Weighted cluster bounds for the t–J model on the breathing kagome lattice at n = 1/2

Spin-½ electrons move on an infinite two-dimensional lattice with sites A, B and C in each cell, and the operators c are projected so that no site is doubly occupied. Each cell's bonds, with the far end's cell offset in brackets, are of two types:
  α (up triangles): A–B, A–C, B–C, with t = −1, J = 1.5
  β (down triangles): B–A(1,0), C–A(0,1), B–C(1,−1), with t = −0.5, J = 0.38
Each site has four bonds.

  H = Σ_bonds [−t T_ij + J(S_i·S_j − (1/4) n_i n_j)],

with T_ij = Σ_σ (c†_iσ c_jσ + h.c.), n_i = n_i↑ + n_i↓ and S_i the spin at i. There are n = 1/2 electrons per site, or 3/2 per cell, and e is the ground-state energy per site. How well do clusters of 2 to 10 sites bound e from below?

Bounds are rounded outwards (lower ones down, upper ones up). Unless stated otherwise, gaps and percentages come from the printed numbers.

Single bonds. Sharing each site's terms equally among its bonds writes H − μ Σ n_i, with μ = −2, as a sum of two-site operators h.
  α, 3 per cell: h = T_12 + 1.5 S_1·S_2 − 0.375 n_1 n_2 + 0.5(n_1 + n_2). With N = 0 to 2 electrons the lowest levels are 0, −0.5 and −0.5.
  β, 3 per cell: h = 0.5 T_12 + 0.38 S_1·S_2 − 0.095 n_1 n_2 + 0.5(n_1 + n_2). The levels are 0, 0 and 0.62.
A cell has ⟨Σ n_i⟩ = 1.5, so e ≥ [3 × (−0.5) + 3 × (0) − 2 × 1.5]/3 = −1.5000.

Upper bounds come from trial states. Uncorrelated sites, filled at random, have energy −0.1175. A Fermi sea with one fixed spin direction on each site (a net spin of 0.25 per site) gives e ≤ −0.6623. Separate strips holding 5/6 of the bonds, in matrix-product states of bond dimension 120, give e ≤ −0.7472. A gap is the distance from a lower bound to −0.7472, relative to the energy −0.1175 + 0.7472 = 0.6297 gained over the uncorrelated sites.

Anderson's clusters. Averaging a ground state over the lattice's symmetries keeps its energy and gives equivalent terms equal means. All sites are equivalent. So if a cluster operator h has the same total coefficient, for each type of term, as one cell of H − μ Σ n_i, then 3e − 1.5μ = ⟨h⟩, which is at least the lowest level λ of h over all sectors of particle number and Sᶻ. Each bound has its own best μ, and a cluster's means refer to a mixture of the lowest states of h with the right density. The table gives the lower bound on e when each total is shared equally, and when the shares are optimized. Sites are named by position, so B10 is site B of cell (1,0).
row | sites | shape | bonds | largest sector | equal weights | optimized | gap | seconds
(a) | A01 B01 C10 | path | 1α 1β | 6 | −1.4323 | −1.3214 | 91% | <0.1
(b) | A00 B00 C00 A01 | triangle, one dangling site | 3α 1β | 12 | −1.1424 | −0.9898 | 39% | <0.1
(c) | A00 B00 C00 A01 B01 | triangle, two dangling sites | 4α 1β | 30 | −1.0911 | −0.9843 | 38% | 0.1
(d) | A01 B01 C01 C10 A11 | two triangles | 3α 3β | 30 | −0.9987 | −0.8443 | 15% | 0.1
(e) | A00 B00 C00 A01 B01 C01 | two triangles | 6α 1β | 90 | −1.0427 | −0.9568 | 33% | 0.1
(f) | A01 B01 C01 A10 C10 A11 | two triangles, one dangling site | 4α 3β | 90 | −1.0215 | −0.8423 | 15% | 0.3
(g) | A01 B01 C01 A10 B10 C10 A11 | three triangles | 6α 3β | 210 | −0.9128 | −0.8287 | 13% | 0.3
(h) | A00 B00 C00 A01 B01 C01 A10 C10 | two triangles, 6-ring | 7α 3β | 560 | −0.9893 | −0.9341 | 30% | 0.9
(i) | A01 B01 C01 A10 B10 C10 A11 B11 | three triangles, one dangling site | 7α 3β | 560 | −0.9577 | −0.8278 | 13% | 0.8
(j) | A00 B00 C00 A01 B01 C01 A10 B10 C10 | three triangles, 6-ring | 9α 3β | 1680 | −0.9465 | −0.9205 | 28% | 1
(k) | A01 B01 C01 A10 B10 C10 A11 B11 C11 | four triangles | 9α 3β | 1680 | −0.8935 | −0.8179 | 11% | 1
(l) | A01 B01 C01 A02 B02 C02 C10 A11 B11 C11 | four triangles, 6-ring | 9α 5β | 4200 | −0.8924 | −0.8226 | 12% | 9
(m) | A01 B01 C01 A02 B02 C10 A11 B11 C11 A12 | four triangles, 6-ring | 7α 7β | 4200 | −0.9740 | −0.8194 | 11% | 27
With equal weights (e), (f), (h), (i), (j) and (m) each lose to some smaller cluster. Optimized, (d) with 5 sites beats every equal-weight row.

Number the sites as listed, from 1. Row (a) has bonds α 12, β 23. Its optimized weights, at μ = −1.88, round to
  h = 3 T_12 + 1.5 T_23 + 4.5 S_1·S_2 + 1.14 S_2·S_3 − 1.125 n_1 n_2 − 0.285 n_2 n_3 + 2.25 n_1 + 2.82 n_2 + 0.57 n_3.
With 0, 1, 2, … electrons the lowest levels are about 0.00, −1.144, −1.144, 0.79. The proved minimum gives e ≥ [−1.1442 − 1.88 × 1.5]/3 = −1.3214.

Row (d) has bonds α 12 13 23, β 24 25 45. Its optimized weights, at μ = −1.66, round to
  h = 2.02(T_12 + T_23)/2 + 0.98 T_13 + 1.07(T_24 + T_25)/2 + 0.43 T_45 + 3.3(S_1·S_2 + S_2·S_3)/2 + 1.2 S_1·S_3 + 0.98(S_2·S_4 + S_2·S_5)/2 + 0.16 S_4·S_5 − 0.41(n_1 n_2 + n_2 n_3)/2 − 0.715 n_1 n_3 − 0.195(n_2 n_4 + n_2 n_5)/2 − 0.09 n_4 n_5 + 2.59(n_1 + n_3)/2 + 1.6 n_2 + 0.79(n_4 + n_5)/2.
The levels are about 0.000, −0.035, −0.039, −0.049, 0.43, 2.10. The proved minimum gives e ≥ [−0.0491 − 1.66 × 1.5]/3 ≥ −0.8464. A separate certificate, not shown, has less rounded coefficients, and its own minimum over all particle numbers gives −0.8443.

Row (f) has bonds α 12 13 23 45, β 25 26 56. Its optimized weights, at μ = −1.64, round to
  h = 2.02(T_12 + T_23)/2 + 0.97 T_13 + 0.01 T_45 + 0.58 T_25 + 0.53 T_26 + 0.39 T_56 + 2.66(S_1·S_2 + S_2·S_3)/2 + 0.98 S_1·S_3 + 0.86 S_4·S_5 + 0.45 S_2·S_5 + 0.42 S_2·S_6 + 0.27 S_5·S_6 − 0.985(n_1 n_2 + n_2 n_3)/2 − 0.8 n_1 n_3 + 0.66 n_4 n_5 − 0.19 n_2 n_5 − 0.14 n_2 n_6 + 0.045 n_5 n_6 + 2.5(n_1 + n_3)/2 + 1.74 n_2 − 0.03 n_4 + 0.36 n_5 + 0.35 n_6.
The levels are about 0.00, −0.048, −0.067, −0.070, −0.067, 0.39, 1.70. The proved minimum gives e ≥ [−0.0703 − 1.64 × 1.5]/3 ≥ −0.8435. A separate certificate with less rounded coefficients gives −0.8423.

Row (k) has bonds α 12 13 23 45 46 56 78 79 89, β 26 27 67. In its certificate, at μ = −1.4, h is the sum over rows of the coefficient times the average of the operators.
operators | equal share | mean at equal shares (uncertified) | optimized coefficient, rounded
T_ij on α bonds, total 3:
  T_12, T_23, T_46, T_56, T_78, T_79 | 2/3 | −0.06 | 2.12
  T_13, T_45, T_89 | 1/3 | −0.82 | 0.88
S_i·S_j on α bonds, total 4.5:
  S_1·S_2, S_2·S_3, S_4·S_6, S_5·S_6, S_7·S_8, S_7·S_9 | 2/3 | −0.20 | 4.13
  S_1·S_3, S_4·S_5, S_8·S_9 | 1/3 | 0.001 | 0.37
n_i n_j on α bonds, total −1.125:
  n_1 n_2, n_2 n_3, n_4 n_6, n_5 n_6, n_7 n_8, n_7 n_9 | 2/3 | 0.29 | 0.12
  n_1 n_3, n_4 n_5, n_8 n_9 | 1/3 | 0.005 | −1.245
n_i, total 4.2:
  n_1, n_3, n_4, n_5, n_8, n_9 | 2/3 | 0.43 | 2.17
  n_2, n_6, n_7 | 1/3 | 0.65 | 2.03
The terms that leave no choice add 1.5(T_26 + T_27 + T_67)/3 + 1.14(S_2·S_6 + S_2·S_7 + S_6·S_7)/3 − 0.285(n_2 n_6 + n_2 n_7 + n_6 n_7)/3.
The levels are about 0.00, −0.14, −0.28, −0.315, −0.356, −0.351, −0.360, −0.21, 0.003, 0.75. The proved minimum gives e ≥ [−0.3597 − 1.4 × 1.5]/3 = −0.8199. A separate certificate with less rounded coefficients gives −0.8179. Equal weights let ⟨T_12⟩ exceed ⟨T_13⟩ by 0.76, and the optimum brings both to about −0.30.

Reweighting (k) gains 0.0756, or 52% of its gap at equal weights. By the unrounded bounds of separate runs, reweighting only n_i gives 87% of that gain, only n_i n_j gives 82%, only S_i·S_j gives 76% and only T_ij gives 72%. Reweighting all but n_i gives 89%, all but n_i n_j gives 97%, all but S_i·S_j gives 97% and all but T_ij gives 96%.

The gap 0.0707 of (k) splits among the terms of H by the difference of their uncertified means:
term | coefficient per site | mean in the bound | in the best trial state | part of the gap
T_ij on α bonds | 1 | −0.3009 | −0.3031 | −0.002
T_ij on β bonds | 0.5 | −0.4295 | −0.3042 | 0.063
S_i·S_j on α bonds | 1.5 | −0.1397 | −0.1292 | 0.016
n_i n_j on α bonds | −0.375 | 0.2029 | 0.2049 | −0.001
S_i·S_j on β bonds | 0.38 | 0.0085 | −0.0052 | −0.005
n_i n_j on β bonds | −0.095 | 0.2089 | 0.2050 | 0.0004

Result: −0.8179 ≤ e ≤ −0.7472, a gap of 11%. The lower bound comes from the separate certificate for row (k). The best mean-field energy found, −0.6623, is too high by 0.0849 to 0.1556.